Lowest energy at 10 flux quanta per cell in a square lattice with plane group p4

A spinless charge in the infinite plane has H = (−i∇ − A)² + V, with

V = −0.3 C₁ + 0.2 C₂
C₁ = cos x cos y
C₂ = cos(2x − y) + cos(x + 2y)

Lengths are in units of a/2π and energies of (2πħ/a)²/2m, for a square of side a. Reciprocal vectors G = (h, j) have integer entries, and |G|² = h² + j². The field B = curl A is uniform, and B times the cell's area is 2π × 10. Bound the bottom E₀ of the spectrum.

Bounds are rounded outwards (lower ones down, upper ones up) unless marked ≈, and the factors exp(−X/2) and √(1 − exp(−X)) below are rounded up. Percentages come from the printed numbers.

The cell's area is 4π², so B ≈ 1.5915494, and without V the Landau levels are (2n + 1)B. Term by term, V ≥ v = −(0.3×1 + 0.2×2) = −0.7. Hence E₀ ≥ B + v ≥ 0.891. By the diamagnetic inequality, E₀ is also at least its value with no field, which plane waves put above −0.020. To mix the two, let K = (−i∇ − A)² ≥ B and write H = 0.9K + (0.1K + V). The bracket is at least the bottom of −0.1∇² + V, which plane waves put above −0.252. So E₀ ≥ 0.9B − 0.252 ≥ 1.180, better than either.

Let P project on the lowest Landau level. It turns a wave exp(iG·r) into exp(−X/2) times a unitary, with X = |G|²/2B. These are the waves of V and V²:

wave | G² | sum of coefficients' sizes ≤ | X | exp(−X/2) ≤
C₁ | 2 | 1 | 0.6283 | 0.731
C₂ | 5 | 2 | 1.571 | 0.456
C₃ = cos x + cos y | 1 | 2 | 0.314 | 0.855
C₄ = cos 2x + cos 2y | 4 | 2 | 1.257 | 0.534
C₅ = cos(2x + y) + cos(x − 2y) | 5 | 2 | 1.571 | 0.456
C₆ = cos 2x cos 2y | 8 | 1 | 2.513 | 0.285
C₇ = cos 3x + cos 3y | 9 | 2 | 2.827 | 0.244
C₈ = cos(3x + y) + cos(x − 3y) | 10 | 2 | 3.142 | 0.208
C₉ = cos(3x − 2y) + cos(2x + 3y) | 13 | 2 | 4.084 | 0.130
C₁₀ = cos(4x − 2y) + cos(2x + 4y) | 20 | 2 | 6.28 | 0.044

So ‖PVP‖ ≤ 0.3×0.731 + 0.4×0.456 = 0.4017. Each wave leaks out of the level with amplitude √(1 − exp(−X)), so the squared coupling to higher levels is at most (0.3×0.684 + 0.4×0.891)² ≤ 0.316. It's also at most ‖PV²P‖, and
V² = 0.0625 − 0.03 C₃ + 0.0225 C₄ − 0.03 C₅ + 0.0225 C₆ − 0.03 C₇ + 0.04 C₈ − 0.03 C₉ + 0.02 C₁₀
makes that at most 0.0625 + 0.06×0.855 + 0.045×0.534 + 0.06×0.456 + 0.0225×0.285 + 0.06×0.244 + 0.08×0.208 + 0.06×0.13 + 0.04×0.044 ≤ 0.213. The two blocks of H are at least B − 0.4017 ≥ 1.1898 and 3B + v ≥ 4.0746. The 2×2 matrix with that diagonal and squared coupling 0.213 gives E₀ ≥ 1.117, which is no improvement. From above, the level's Gaussian state damps each wave by exp(−X). Centred at (1, 1)π, where C₁ ≈ 1.00 and C₂ ≈ −2.00, it gives E₀ ≤ 1.349.

The unitaries for (1, 0) and (0, 1) commute up to exp(±2πi × 1/10), so they reduce to 10×10 clock and shift matrices, times phases exp(iθ₁) and exp(iθ₂). Now let P keep N levels. At each θ, Ritz's method gives an upper bound. Any E < (2N + 1)B + v is a lower one if no eigenvalue falls below it on subtracting [PV²P − (PVP)²]/[(2N + 1)B + v − E] (Schur). The best state's energy is stationary in θ, so a grid of half-spacing δ misses it by at most ½Σ|V(G)|(|h| + |j|)²δ² ≈ 2.40δ², an allowance that the lower bounds include.

N | (2N + 1)B + v | E₀ ≥ | E₀ ≤ | width/(B − E₀) | allowance for θ | time
1 | 4.07 | 1.313 | 1.341 | 10% | 0.00073 | 0.2 s
2 | 7.26 | 1.3221 | 1.3275 | 2.0% | 8.1×10⁻⁵ | 2.0 s
4 | 13.62 | 1.32313 | 1.32354 | 0.15% | 8.1×10⁻⁵ | 3.7 s
8 | 26.36 | 1.323173 | 1.323256 | 0.031% | 8.1×10⁻⁵ | 20 s

So 1.323173 ≤ E₀ ≤ 1.323256, and the lattice lowers the energy by between 0.268293 and 0.268377. The lowest level's upper bound alone finds 93% of the proved 0.268293. At other fields:

flux quanta | B | E₀ | B − E₀
0 | 0 | [−0.020, −0.019] | [0.019, 0.020]
5 | 0.7958 | [0.642, 0.644] | [0.151, 0.154]
10 | 1.5915494 | [1.323173, 1.323256] | [0.268293, 0.268377]
20 | 3.1831 | [2.773, 2.774] | [0.409, 0.411]